How a potential on S3 polarizes the rest of 1,3-dithiolium

1,3-Dithiolium, C₃H₃S₂⁺, is the planar ring S–CH–S–CH–CH, numbered 1 to 5 in that order. The ring atoms lie on a circle in the yz plane, with z pointing from its centre to C2 and numbers increasing from +z towards +y, and outside bonds are radial. Its bonds, and their symmetric copies, are S1–C2 = 1.69, S3–C4 = 1.71, C4–C5 = 1.38 and C–H = 1.09 Å. Ĥ is the Coulomb Hamiltonian of 6 π electrons (46 more are frozen) in 5 orbitals: π₁² π₂² π₃² of Hartree–Fock (RHF) in cc-pVDZ, and the 2 virtual π combinations closest to the STO-3G space. Its rounded integrals define a finite-basis problem, not the continuum one. Energies are in Eh, with totals counted from E(RHF) = −910.114 Eh. The Fock levels are π₁ −0.767 (26% each on S1 and S3), π₂ −0.604 (45% each on S1 and S3), π₃ −0.581 (32% each on C4 and C5), π₄ −0.088 (52% on C2) and π₅ 0.037 (45% each on C4 and C5). Percentages are uncertified weights of orbitals on atoms and, below, of vectors in excitations i → a of the RHF determinant (only the largest are listed).

ψ is the lowest of 28 ¹A₁ states (in C₂v), with energy E₀. Let O_b be the number of π electrons on atom b, in Löwdin-orthogonalized projections of the valence STO-3G functions. Adding −εO_a to Ĥ, where a is S3, changes ⟨O_b⟩ by εR_b to first order. Bound R_b, first when b is S1. Bounds are rounded outwards. Widths are taken from the printed bounds; other table entries, intermediate steps and diagnostics use unrounded values.

As an exception, the self-response's ratio to the uncoupled one comes from the printed numbers. Its range is rounded outwards.

R_b = 2⟨f|K⁻¹|g⟩, where K = Ĥ − E₀, and f and g are the parts of O_aψ and O_bψ orthogonal to ψ. An untimed diagonalization, then verified, supplies ψ and the gap in K ⪰ Δ for each symmetry in which f has a part:
symmetry | states | lowest state | Δ | f consists of | ‖f‖ | ‖g‖ | ⟨f, g⟩
¹A₁ | 27 | 60% π₃ → π₄ | 0.272 | 60% π₁ → π₄ and 28% π₂ → π₅ | 0.3699 | 0.3699 | 0.1368
¹B₂ | 22 | 78% π₂ → π₄ | 0.267 | 80% π₂ → π₄ and 11% π₁ → π₅ | 0.4299 | 0.4299 | −0.1848

For any x and y, with residuals r = f − Kx and s = g − Ky, J = ⟨f, y⟩ + ⟨x, s⟩ is off by ⟨r|K⁻¹|s⟩. As ‖2K⁻¹ − 1/Δ‖ ≤ 1/Δ, R_b lies in 2J + (⟨r, s⟩ ± ‖r‖‖s‖)/Δ, summed over symmetries (Barnsley–Robinson). With x = y = 0 this is (0.1368 ± 0.3699×0.3699)/0.272 + (−0.1848 ± 0.4299×0.4299)/0.267 ≈ [−1.39, 1.01]. Taking x = f/ω, with f's mean excitation energy ω = 0.433 and 0.328, and y likewise, gives −0.4962 + (0.004676 ± 0.06838×0.06838)/0.272 + (−0.02716 ± 0.1648×0.1648)/0.267 ≈ [−0.70, −0.46]. Later rows make J stationary in larger spaces: the span of O_cψ over all atoms c, or excitations of the determinant. Widths are relative to the uncertified R_b = −0.583.
x and y | dimension | ms | 2J | centre shift | ± | R_b | relative width | R_a
x = y = 0 | 0 | 2 | 0 | −0.189 | 1.195 | [−1.39, 1.01] | 412% | [0.00, 2.40]
x ∝ f, y ∝ g | 2 | 2 | −0.496 | −0.085 | 0.119 | [−0.70, −0.46] | 41% | [1.75, 2.00]
span of all O_cψ | 4 | 2 | −0.498 | −0.081 | 0.114 | [−0.70, −0.46] | 41% | [1.76, 2.00]
singles | 6 | 2 | −0.308 | −0.285 | 0.6 | [−1.20, 0.01] | 208% | [1.41, 2.62]
up to doubles | 27 | 2 | −0.502 | −0.134 | 0.296 | [−0.94, −0.33] | 105% | [1.72, 2.32]
up to triples | 43 | 2 | −0.568 | −0.041 | 0.051 | [−0.66, −0.55] | 19% | [1.86, 1.97]

The 4 vectors made from the correlated ψ give an interval 2.5 times narrower than the 27 excitations of the determinant.

For all atoms, beside the uncertified sum over uncoupled RHF orbitals:
b | bonds from S3 | ⟨f, g⟩ | uncoupled | x ∝ f, y ∝ g | span of all O_cψ | up to triples | first of all the trial spaces to fix the sign
S3 | 0 | 0.3216 | 1.288 | [1.75, 2.00] | [1.76, 2.00] | [1.86, 1.97] | x ∝ f, y ∝ g
C2 | 1 | −0.1640 | −0.693 | [−0.856, −0.785] | [−0.855, −0.788] | [−0.840, −0.820] | x ∝ f, y ∝ g
C4 | 1 | −0.1131 | −0.301 | [−0.66, −0.49] | [−0.65, −0.49] | [−0.590, −0.563] | x ∝ f, y ∝ g
S1 | 2 | −0.0480 | −0.273 | [−0.70, −0.46] | [−0.70, −0.46] | [−0.66, −0.55] | x ∝ f, y ∝ g
C5 | 2 | 0.0035 | −0.021 | [0.01, 0.17] | [0.01, 0.18] | [0.090, 0.117] | x ∝ f, y ∝ g

Alternation of the sign with the number of bonds provably fails at S1. The uncoupled estimate has the wrong sign at C5. By the best bounds on R_a, the self-response is 1.44 to 1.53 times the uncoupled one.